Rydberg blockade on an 8×3 array, at detuning Δ = 1.5

24 atoms sit on a square grid of spacing 1:
  1  2  3
  4  5  6
  7  8  9
 10 11 12
 13 14 15
 16 17 18
 19 20 21
 22 23 24
A radius of 1.2 blockades 37 pairs. No such pair may be doubly excited. In units of half the Rabi frequency, H = −Σ σˣᵢ − Δk on the allowed configurations, where k counts excited atoms and Δ = 1.5. Bound the lowest energy E₀.

Bounds, including those on Hψ/ψ, ⟨k⟩ and the cliques' levels, are rounded outwards (lower ones down, upper ones up) unless marked ≈. Widths come from the printed bounds.

Keeping the blockade only inside the cliques {1,2}, {3,6}, {4,5}, {7,10}, {8,9}, {11,14}, {12,15}, {13,16}, {17,18}, {19,20}, {21,24}, {22,23} enlarges the space, which can only lower the energy. Each clique is then a superatom whose drive grows as √size, with lowest level −(1.5 + √(2.25 + 4×2))/2 > −2.351, so E₀ ≥ −12×2.351 = −28.212.

Off-diagonal elements are ≤ 0, so E₀ ≥ min Hψ/ψ for any ψ > 0 (Barta). The N(k) configurations with k excitations leave at most F(k) atoms free to be excited. Take ψ = 1.17ᵏ. Then Hψ/ψ (last column) is lowest for an excited set that leaves the most free:
k | N | such a set | its free atoms | F | −k/1.17 − 1.5k − 1.17F ≥
0 | 1 | {} | {1…24} | 24 | −28.08
1 | 24 | {1} | {3,5…24} | 21 | −26.93
2 | 239 | {1,3} | {5,7…24} | 19 | −26.94
3 | 1292 | {1,3,5} | {7,9…24} | 17 | −26.96
4 | 4176 | {1,3,5,7} | {9,11…24} | 15 | −26.97
5 | 8406 | {1,3,5,7,9} | {11,13…24} | 13 | −26.99
6 | 10,692 | {1,3,5,7,9,11} | {13,15…24} | 11 | −27
7 | 8604 | {1,3,5,7,9,11,13} | {15,17…24} | 9 | −27.02
8 | 4374 | {1,3,5,7,9,11,13,15} | {17,19…24} | 7 | −27.03
9 | 1416 | {1,3,5,7,9,11,13,15,17} | {19,21,22,23,24} | 5 | −27.05
10 | 297 | {1,3,5,7,9,11,13,15,17,19} | {21,23,24} | 3 | −27.06
11 | 38 | {1,3,5,7,9,11,13,15,17,19,21} | {23} | 1 | −27.08
12 | 2 | {1,3,5,7,9,11,13,15,17,19,21,23} | {} | 0 | −28.26
So this ψ gives E₀ ≥ −28.26. From above, ψ = 2.4ᵏ weights the rows by N×5.76ᵏ, mostly k = 7 (4.4%), k = 8 (13.0%), k = 9 (24.2%), k = 10 (29.2%), k = 11 (21.5%) and k = 12 (6.5%). The unrounded weights give ⟨k⟩ ≥ 9.666, so E₀ ≤ −(1.5 + 2/2.4)⟨k⟩ ≤ −22.55.

Now let ψ be any function of k. Barta gives E₀ ≥ −27.05 if every ratio r(k) = ψ(k+1)/ψ(k) has F(k)r(k) ≤ 27.05 − 1.5k − k/r(k−1). Rounding each down:
  r(0) = 27.05/24 → 1.127
  r(1) = (27.05 − 1.5 − 1/1.127)/21 → 1.174
  r(2) = (27.05 − 3 − 2/1.174)/19 → 1.176
  r(3) = (27.05 − 4.5 − 3/1.176)/17 → 1.176
  r(4) = (27.05 − 6 − 4/1.176)/15 → 1.176
  r(5) = (27.05 − 7.5 − 5/1.176)/13 → 1.176
  r(6) = (27.05 − 9 − 6/1.176)/11 → 1.177
  r(7) = (27.05 − 10.5 − 7/1.177)/9 → 1.178
  r(8) = (27.05 − 12 − 8/1.178)/7 → 1.179
  r(9) = (27.05 − 13.5 − 9/1.179)/5 → 1.183
  r(10) = (27.05 − 15 − 10/1.183)/3 → 1.198
  r(11) = (27.05 − 16.5 − 11/1.198)/1 → 1.368
and finally 27.05 − 18 − 12/1.368 ≈ 0.28 ≥ 0. This is a tridiagonal eigenproblem with squared off-diagonals (k+1)F(k) = 24, 42, 57, 68, 75, 78, 77, 72, 63, 50, 33, 12. Rayleigh's upper bound replaces F(k) by its mean (k+1)N(k+1)/N(k), giving 24, 2²×239/24 ≈ 39.8, 3²×1292/239 ≈ 48.7, 4²×4176/1292 ≈ 51.7, 5²×8406/4176 ≈ 50.3, 6²×10692/8406 ≈ 45.8, 7²×8604/10692 ≈ 39.4, 8²×4374/8604 ≈ 32.5, 9²×1416/4374 ≈ 26.2, 10²×297/1416 ≈ 21.0, 11²×38/297 ≈ 15.5, 12²×2/38 ≈ 7.58.

Barta's and Rayleigh's bounds, each optimized separately, with parameters counted after symmetry and widths relative to the 6.055 that driving provably gains below −18:
  ψ(k), from the two tridiagonal eigenvalues (12 parameters): [−27.0444, −22.6022], 73%
  a factor per excited atom (8 parameters, 0.2 s): [−28.2094, −22.8773], 88%
  × a function of k (19 parameters, 0.5 s): [−26.4391, −22.8795], 59%
  × a factor per free atom (27 parameters, 1 s): [−24.5521, −23.7066], 14%
  × pair factors at distance 2 in the blockade graph (43 parameters, 1 s): [−24.3398, −23.7801], 9.2%
  eigenvector (all 39,561 configurations, 0.1 s): [−24.0551, −24.0550]

With 43 parameters, the ψ found by minimizing ⟨H⟩ has min Hψ/ψ ≈ −48.08, while Barta's best ψ has ⟨H⟩ ≈ −23.20.

Eigenvectors also give E₀ ≥ −21.7418 at Δ = 1.25 and −26.4797 at 1.75. By concavity in Δ, the ground state's ⟨k⟩ lies between 4(24.055 − 21.7418) = 9.2528 and 4(26.4797 − 24.055) = 9.6988.